Inner projections for two particles on a sphere, with dipolar repulsion

Two spin-½ fermions on the surface of a sphere in ℝ³ have H = −½(∇₁² + ∇₂²) + V, with V = 1/r³ along the chord r, for unit radius. E is the lowest level of symmetry ³Dᵉ, whose states are functions of r times x₁y₁ − x₂y₂.

Bounds are rounded outwards (lower ones down, upper ones up). Gaps come from the printed numbers.

Write the state as f(r) times the free state with orbital momenta 0 and 2. On f, H = 3 + K + V, and means ⟨…⟩ have the weight r³(4 − r²) on [0, 2]. Here Krᵏ = ¼k(k + 6) rᵏ − k(k + 2) rᵏ⁻², so Kr = −3/r + (7/4)r and Kr² = −8 + 4r². Its levels are 0, 4, 10, … ⟨Krᵏ⟩ = 0 and ⟨r⟩ = 48/35 give ⟨r⁻¹⟩ = 4/5, ⟨r²⟩ = 2, ⟨r³⟩ = 64/21, ⟨r⁴⟩ = 24/5, ⟨r⁵⟩ = 256/33, ⟨r⁶⟩ = 64/5 and ⟨r⁷⟩ = 3072/143.

Schwarz's inequality gives V ≥ |g⟩⟨g|/⟨g²/V⟩ for any g. Choosing g = (K − ε)f makes this weaker repulsion solvable: it lifts as many of K's levels above ε as the quadratic form G = ⟨fg⟩ + ⟨g²/V⟩ has negative directions. Try f = 1, with Kf = 0 and 1/V = r³:
⟨r³f²⟩ = ⟨r³⟩ = 64/21.
So G = (64/21)ε² − ε, negative from 0 to 0.328. Hence E − 3 ≥ 0.328.

At ε = 0.6, one level must be lifted:
f = 1 + 4r − 0.7r²
g = −12/r + 5 + 4.6r − 2.38r²
⟨fg⟩ ≈ ⟨−12/r − 43 + 33r + 12.52r² − 12.74r³ + 1.666r⁴⟩ ≈ −13.13272
⟨g²/V⟩ ≈ ⟨144r − 120r² − 85.4r³ + 103.12r⁴ − 2.64r⁵ − 21.896r⁶ + 5.6644r⁷⟩ ≈ 13.13182.
G ≈ −0.00090 < 0, so E − 3 ≥ 0.6. Bazley's projection on 1, 2, 4, 8 and 16 of K's eigenfunctions gives 0.328, 0.479, 0.575, 0.6050 and 0.60904.

Building f from the first n of 1, r, r², …, with Rayleigh–Ritz in the same, encloses E − 3. Gaps are relative to V's shift of this level, about 0.609.
n | lower | upper | gap | time
2 | 0.557 | 0.632 | 12% | 10 ms
3 | 0.600 | 0.612 | 2.0% | 10 ms
4 | 0.6078 | 0.6095 | 0.28% | 20 ms
6 | 0.60912 | 0.60940 | 0.046% | 30 ms
8 | 0.609137 | 0.609229 | 0.015% | 30 ms
12 | 0.6091804 | 0.6091831 | 0.00044% | 60 ms
16 | 0.60918256 | 0.60918282 | 4.3×10⁻⁵% | 0.12 s
24 | 0.6091826138 | 0.6091826169 | 5.1×10⁻⁷% | 0.27 s
So 3.6091826138 ≤ E ≤ 3.6091826169.